Two-mode Dicke model of 10 + 10 qubits with a direct dipole coupling

Qubits with Pauli matrices X, Y, Z form groups of N = 10 and 10, and Σₛ sums over group s. They couple to two untruncated modes through q = a + a†, q′ = b + b† and yₛ = ΣₛXᵢ/√Nₛ. In units of a's quantum,
H = a†a + 2.25b†b + 0.5Σ₁Zᵢ + Σ₂Zᵢ + 0.3qy₁ + 0.6qy₂ + 0.4q′y₂ + 0.1y₂².
Enclose the ground energy E over all spin sectors, and ⟨q²⟩.

Bounds are rounded outwards (lower ones down, upper ones up), and product states' energies are rounded up. Gaps come from the printed numbers.

With |A|² = A†A, a†a = |a − a†|²/4 + q²/4 − 1/2, so the commuting coordinates x = (q, q′, y₁, y₂) have the potential xᵀKx/4, with K = [1, 0, 0.6, 1.2; 0, 2.25, 0, 0.8; 0.6, 0, 0, 0; 1.2, 0.8, 0, 0.4]. The qubits' splittings are Δ = 1, 2. If each group were an oscillator (Holstein–Primakoff), the squared frequencies would be the eigenvalues of diag(1, 2.25, 1, 2)(K + diag(0, 0, 1, 2)), so z⁴ − 11.8625z³ + 38.905z² − 31.692z − 0.8712 = 0 and z ≈ −0.0266, 1.27, 3.74, 6.88. A negative root means that ⟨X⟩ = 0 is unstable at large N, so there is no estimate. A product state with ⟨X⟩ = 0.326, 0.315, and each mode in its best Gaussian state, gives E ≤ −14.921. Ritz's method on 18513 permutation-symmetric states about ⟨X⟩ = 0 gives E ≤ −15.230, a gain of C ≈ 0.309.

From below, subtract |A|²/4 for one operator A on each mode and each qubit, as if the ground state were a Gaussian in x.
For a: A = (a − a†) + 0.657q − 0.059q′ + 0.442y₁ + 0.492y₂. Its commutator leaves (0.657 − 1)/2 = −0.1715.
For b: A = 1.5(b − b†) − 0.088q + 1.476q′ + 0.026y₁ + 0.303y₂. Its commutator leaves (2.214 − 2.25)/2 = −0.018.
For a qubit of group 1: A = −icY + 1.042(X − y₁/√10) + (0.403q + 0.015q′ + 0.936y₁ − 0.074y₂)/√10. Its own X has the weight 1.042 + (0.936 − 1.042)/10 = 1.0314, so c = 1/1.0314 ≈ 0.96956 makes the commutator supply 0.5Z. In the sum over the group, Σ(X − y/√N)² = N − y² and its cross terms cancel, so the group costs 10(c² + 1.042²)/4 ≤ 5.065.
For a qubit of group 2: A = −icY + 1.461(X − y₂/√10) + (0.63q + 0.258q′ − 0.105y₁ + 1.48y₂)/√10. Its own X has the weight 1.461 + (1.48 − 1.461)/10 = 1.4629, so c = 2/1.4629 ≈ 1.36715, and the cost is 10(c² + 1.461²)/4 ≤ 10.01.
Let W's rows be the linear forms in x that end each A. What is left of K is
K + diag(0, 0, 1.042², 1.461²) − WᵀW = [0.001298, 0.000066, 0.000836, 0.000842; 0.000066, 0.001154, 0.000752, 0.00107; 0.000836, 0.000752, 0.002603, −0.000678; 0.000842, 0.00107, −0.000678, 0.004772].
That is positive semidefinite, with the nonzero pivots 0.0013, 0.0012, 0.0016, 0.0012, so E ≥ −0.1715 − 0.018 − 5.065 − 10.01 = −15.2645.

With more digits, and with parts of W left out:
restriction | lower bound | gap/C | time
no x in the modes' A (adiabatic) | −16.551 | 4.3 | 10 ms
W diagonal | −17.113 | 6.1 | 10 ms
no q or q′ in the qubits' A | −15.646 | 1.3 | 10 ms
no y in the modes' A | −15.428 | 0.64 | 10 ms
no restriction | −15.261 | 0.10 | 10 ms

Re-optimized squares give H + 0.05q² ≥ −15.108 and H − 0.01q² ≥ −15.32. Subtracting E ≤ −15.23 and dividing shows 2.44 ≤ ⟨q²⟩ ≤ 9 in the ground state, where a's vacuum has 1.

With one thing changed, and C taken afresh in each row:
change | product state's ⟨X⟩ | its energy | oscillator estimate | E | gap/C
mode–qubit couplings × 0.25 | 0, 0 | −14.9000000 | −14.9160759 | [−14.9158007, −14.9157926] | 5.1e-4
× 0.5 | 0, 0 | −14.900000 | −14.953648 | [−14.953673, −14.953594] | 0.0015
× 0.75 | 0, 0 | −14.90000 | −15.03154 | [−15.03175, −15.03103] | 0.0055
× 1.5 | 0.913, 0.921 | −21.798 | unstable | [−22.039, −21.839] | 4.9
× 2 | 0.973, 0.977 | −35.884 | unstable | [−36.042, −35.897] | 11
each N × 4 | 0.3, 0.287 | −59.959 | unstable | [−60.324, −60.275] | 0.16
each N × 20 | 0.292, 0.279 | −300.163 | unstable | [−300.539, −300.445] | 0.33